Stretching zero-point energy of difluorophosphine

Consider the 3 bonds of difluorophosphine (SMILES FPF), leaving out all other motion: 1 and 2 are P–F (1.597 Å, a = 1.96 Å⁻¹); 3 is P–H (1.432 Å, a = 1.66 Å⁻¹). With Δrᵢ a bond's extension and aᵢ its Morse parameter, let xᵢ = aᵢΔrᵢ ∈ ℝ, pᵢ = −i∂/∂xᵢ and yᵢ = 1 − exp(−xᵢ). Wilson's kinetic matrix and B3LYP/def2-TZVPP force constants, rounded and without couplings under 0.4%, give symmetric matrices g and f. In cm⁻¹, H = p·gp + y·fy, with

p·gp = 5.5(p₁² + p₂²) + 47.6p₃² − 0.68p₁p₂ − 0.34(p₁p₃ + p₂p₃),
y·fy = 31900(y₁² + y₂²) + 27500y₃² + 3900y₁y₂ + 1600(y₁y₃ + y₂y₃).

Bound its lowest eigenvalue E. All claims are about this model, not about experiment.

Bounds, including any figure marked "at least", are rounded outwards (lower ones down, upper ones up); within lower bounds, ε and d·η/2 are rounded up, and the bonds' energies down. The percentages below come from the printed numbers.

Uncoupled, each bond would be a Morse oscillator with energy √(gᵢᵢfᵢᵢ) − gᵢᵢ/4, in all 2·417.493 + 1132.215 = 1967.201. Since |2gᵢⱼpᵢpⱼ| ≤ ε(gᵢᵢpᵢ² + gⱼⱼpⱼ²) for ε = |gᵢⱼ|/√(gᵢᵢgⱼⱼ), and likewise for f, paying for the cross terms leaves the shares (0.927, 0.927, 0.978) of the gᵢᵢ and (0.91, 0.91, 0.944) of the fᵢᵢ. So E ≥ 2·383.43 + 1087.68 = 1854.54, and with one quantum in bond 1 the next level is at least 2613.77.

Completing a square with any vector field F(x) gives p·gp ≥ div F − F·g⁻¹F. Take F = N(y − η) for a matrix N with diagonal d, so that div F = Σdᵢ(1 − yᵢ), and put η = f⁻¹d/2. What remains is a quadratic form, and

E ≥ tr N − d·η/2 whenever f − Nᵀg⁻¹N ⪰ 0.

For N = diag(412.5, 412.5, 1133) that matrix has the pivots 840, 839, 1.28, and E ≥ 1958 − 13.81. The choice N = √(gf) makes the matrix vanish. Its trace is half the sum of the harmonic frequencies 835.3, 836.4, 2288.0, which before their rounding is at least 1979.8453. It has d = (417.92, 417.92, 1144.00) and η = (0.00569, 0.00569, 0.0205), whose unrounded values give d·η/2 ≤ 14.0861. A rounded version that passes the test exactly is N = [417.92, −0.3, −0.35; −0.3, 417.92, −0.35; 20.7, 20.7, 1144], which gives 1965.754.

From above, take the product of exp(−bᵢ(1 − mᵢ)xᵢ + bᵢyᵢ), with b = (76.16, 76.16, 24.04) and means ⟨y⟩ = m = (0.0057, 0.0057, 0.0205). Its energy is 976.92 (kinetic) + 976.71 (variances) + 14.13 (m·fm). Ritz's method multiplies it by polynomials in y. Each distance below is to the best opposite bound, 1965.764433 or 1965.764439, relative to the anharmonic correction 14.0861.

method | bound | distance | time
N diagonal | ≥ 1944.19 | 153% | 40 ms
N full (9 entries) | ≥ 1965.7592 | 0.037% | 5 ms
degree 0 (1 function) | ≤ 1967.8 | 14% | 30 ms
degree 2 (10 functions) | ≤ 1965.782 | 0.12% | 30 ms
degree 4 (35 functions) | ≤ 1965.76455 | 0.00083% | 30 ms
degree 6 (84 functions) | ≤ 1965.764439 | 4.3×10⁻⁵% | 30 ms

Temple's inequality, with the variance 0.003190 at degree 6 and the next level's bound 2613.77, gives E ≥ 1965.764433. That beats the full N. So 1965.764433 ≤ E ≤ 1965.764439 for difluorophosphine, and the uncoupled value is too high by at least 1.4.

Forcing some entries of N to zero, and maximizing its trace again, shows what the 2 kinds of pair with the largest |NᵢⱼNⱼᵢ| are worth; the loss is the fall in the lower bound. Couplings are relative to the geometric mean of the diagonal, and the correlation of the y's is the Ritz state's.

pairs | bonds | in g | in f | correlation | loss
(1,3) (2,3) | P–F, P–H | −0.011 | 0.027 | −0.016 | 15
(1,2) | P–F, P–F | −0.062 | 0.061 | −0.061 | 0.53

For other masses, recalculate the full N, and the Ritz value at degree 6 with b and m adapted to the new g. A deuteron on bond 3 makes g₃₃ = 24.57 and 1649.2356 ≤ E ≤ 1649.2409.

Gaps and ratios use the printed bounds unless stated. Intermediate decimals and uncertified values are each rounded from full precision. The final lower bound is from Temple's inequality. The rounded N that is printed proves less.